Bounds on He₅⁸⁺ (centred tetrahedron, R = 1.25 bohr) carried over from other molecules

Two electrons move in the continuum around fixed nuclei: He(2), He(3), He(4) and He(5) form a regular tetrahedron, at a distance R from He(1) at its centre, where R = 1.25. In atomic units Ĥ = h₁ + h₂ + 1/r₁₂, with h = −∇²/2 − 2/r_He(1) − 2/r_He(2) − 2/r_He(3) − 2/r_He(4) − 2/r_He(5). Energies omit the nuclear repulsion, 4·4/1.25 + 6·4/2.0412 ≈ 24.558. The point group is Td, with He(1) at (0, 0, 0) and He(2) at (0.72, 0.72, 0.72) and the others placed by symmetry. How well do certified results for other charges and sizes bound the energy E of its lowest singlet and triplet, with no new integral?

Bounds are rounded outwards (lower ones down, upper ones up), with L/κ and its weighted sum rounded down and the cost of missing charge up. Percentages come from the printed numbers.

Let another molecule have the certified lower bound L, and fit on some of these centres when enlarged κ times. Scaling gives κT − ΣZ/r + 1/r₁₂ ≥ L/κ with its charges Z, where T is the kinetic energy. Averaging over equivalent placings shares those charges out. From a library of solved molecules of comparable charge and size, a linear program picks some, with weights w that use no more repulsion than Ĥ has (Σw ≤ 1), and leave a share t = 1 − Σwκ ≥ 0 of T. If charges totalling z are missing once w is rounded down, they and tT are bounded like a hydrogenic atom, which costs z²/t for singlets and 5z²/(8t) for triplets. Then E is at least Σ wL/κ less that cost. Each row names a molecule, its charges and the centres that it is put on, and κ is the first two centres' distance here over that in the molecule (rounded up if irrational).

singlets of diatomics | L | κ | Z at He(1) | Z at He(2) | L/κ | w
Li₂⁴⁺ (3, 3) on He(1), He(2) | −11.539 | 1.25/2 = 0.625 | 3 | 0.75 | −18.463 | 0.453
B₂⁸⁺ (5, 5) on He(1), He(2) | −32.327 | 1.25/1.25 = 1 | 5 | 1.25 | −32.327 | 0.127
N₂¹²⁺ (7, 7) on He(2), He(3) | −57.682 | 2.041241/1.5 ≈ 1.36083 | 0 | 3.5 | −42.388 | 0.348
O₂¹⁴⁺ (8, 8) on He(2), He(3) | −76.025 | 2.041241/1.25 ≈ 1.633 | 0 | 4 | −46.556 | 0.07
weighted sum |  | 0.99800384 | 1.994 | 1.9965 | −30.4793 | 0.998

With z = 0.006 + 4·0.0035 and t = 0.00199616, E ≥ −30.4793 − 0.2004 = −30.6797.

singlets of up to four centres | L | κ | Z at He(1) | Z at He(2) | L/κ | w
C₂¹⁰⁺ (6, 6) on He(1), He(2) | −43.354 | 1.25/1.5 = 5/6 | 6 | 1.5 | −52.025 | 0.264
N₂¹²⁺ (7, 7) on He(2), He(3) | −57.682 | 2.041241/1.5 ≈ 1.36083 | 0 | 3.5 | −42.388 | 0.088
O₂¹⁴⁺ (8, 8) on He(1), He(2) | −76.025 | 1.25/1.25 = 1 | 8 | 2 | −76.025 | 0.051
He₄⁶⁺ (2, 2, 2, 2) on He(2), He(3), He(4), He(5) | −10.481 | 2.041241/2 ≈ 1.02063 | 0 | 2 | −10.270 | 0.595
weighted sum |  | 0.99802789 | 1.992 | 1.996 | −27.4527 | 0.998

With z = 0.008 + 4·0.004 and t = 0.00197211, E ≥ −27.4527 − 0.2921 = −27.7448.

singlets of up to five centres | L | κ | Z at He(1) | Z at He(2) | L/κ | w
He₄H⁷⁺ (1, 2, 2, 2, 2) on He(1), He(2), He(3), He(4), He(5) | −12.597 | 1.25/1.25 = 1 | 1 | 2 | −12.597 | 0.174
He₄H⁷⁺ (1, 2, 2, 2, 2) on He(1), He(2), He(3), He(4), He(5) | −7.649 | 1.25/2.5 = 0.5 | 1 | 2 | −15.298 | 0.825
weighted sum |  | 0.5865 | 0.999 | 1.998 | −14.8128 | 0.999

With z = 1.001 + 4·0.002 and t = 0.4135, E ≥ −14.8128 − 2.4622 = −17.2750. From above, the library's best singlet trial function for this shape, that of LiH₄⁵⁺ (3, 1, 1, 1, 1) on He(1), He(2), He(3), He(4), He(5), with κ = 1.25, has T ≤ 7.754, 1/r₁₂ ≤ 1.641 and Σ1/r ≥ 5.535 at He(1) and 1.994 at He(2)/He(3)/He(4)/He(5), so E ≤ 7.754/1.25² + (1.641 − 2·5.535 − 8·1.994)/1.25 ≤ −15.342.

triplets of diatomics | L | κ | Z at He(1) | Z at He(2) | L/κ | w
Li₂⁴⁺ (3, 3) on He(1), He(2) | −11.508 | 1.25/2 = 0.625 | 3 | 0.75 | −18.413 | 0.282
Be₂⁶⁺ (4, 4) on He(1), He(2) | −20.686 | 1.25/1.5 = 5/6 | 4 | 1 | −24.824 | 0.287
B₂⁸⁺ (5, 5) on He(2), He(3) | −29.508 | 2.041241/2 ≈ 1.02063 | 0 | 2.5 | −28.912 | 0.002
N₂¹²⁺ (7, 7) on He(2), He(3) | −57.681 | 2.041241/1.5 ≈ 1.36083 | 0 | 3.5 | −42.387 | 0.426
weighted sum |  | 74787863/75000000 | 1.994 | 1.9945 | −30.4317 | 0.997

With z = 0.006 + 4·0.0055 and t = 212137/75000000, E ≥ −30.4317 − 0.1733 = −30.6050.

triplets of up to four centres | L | κ | Z at He(1) | Z at He(2) | L/κ | w
N₂¹²⁺ (7, 7) on He(2), He(3) | −57.681 | 2.041241/1.5 ≈ 1.36083 | 0 | 3.5 | −42.387 | 0.075
O₂¹⁴⁺ (8, 8) on He(1), He(2) | −79.057 | 1.25/1 = 1.25 | 8 | 2 | −63.246 | 0.25
B₃¹³⁺ (5, 5, 5) on He(2), He(3), He(4) | −44.750 | 2.041241/1 ≈ 2.04125 | 0 | 3.75 | −21.923 | 0.027
He₃H⁵⁺ (2, 2, 2, 1) on He(2), He(3), He(4), He(5) | −7.737 | 2.041241/2.5 ≈ 0.8165 | 0 | 1.75 | −9.476 | 0.646
weighted sum |  | 0.997135 | 2 | 1.99425 | −25.7040 | 0.998

With z = 4·0.00575 and t = 0.002865, E ≥ −25.7040 − 0.1155 = −25.8195.

triplets of up to five centres | L | κ | Z at He(1) | Z at He(2) | L/κ | w
He₄H⁷⁺ (1, 2, 2, 2, 2) on He(1), He(2), He(3), He(4), He(5) | −11.710 | 1.25/1.25 = 1 | 1 | 2 | −11.710 | 0.432
He₄H⁷⁺ (1, 2, 2, 2, 2) on He(1), He(2), He(3), He(4), He(5) | −7.602 | 1.25/2.5 = 0.5 | 1 | 2 | −15.204 | 0.567
weighted sum |  | 0.7155 | 0.999 | 1.998 | −13.6794 | 0.999

With z = 1.001 + 4·0.002 and t = 0.2845, E ≥ −13.6794 − 2.2366 = −15.9160. From above, the library's best triplet trial function for this shape, that of He₄H⁷⁺ (1, 2, 2, 2, 2) on He(1), He(2), He(3), He(4), He(5), with κ = 1, has T ≤ 4.076, 1/r₁₂ ≤ 0.593 and Σ1/r ≥ 2.153 at He(1) and 1.777 at He(2)/He(3)/He(4)/He(5), so E ≤ 4.076 + (0.593 − 2·2.153 − 8·1.777) ≤ −13.853.

Solving this system directly shows the losses. In brackets is each bound's distance from the direct upper bound, relative to the ionization energy (the ion's ground energy, from a separate trial function, less this level's upper bound: −8.416 + 15.649 = 7.233 for ¹A₁, −8.416 + 14.163 = 5.747 for ³T₂):

spin | direct enclosure | direct, without electron repulsion | carried lower bounds | carried upper bound
singlet | [−15.649646, −15.649337] | −16.834 (16%) | −30.6797 (208%), −27.7448 (167%), −17.2750 (22%) | −15.342 (4.2%)
triplet | [−14.163374, −14.163219] | −14.878 (12%) | −30.6050 (286%), −25.8195 (203%), −15.9160 (30%) | −13.853 (5.4%)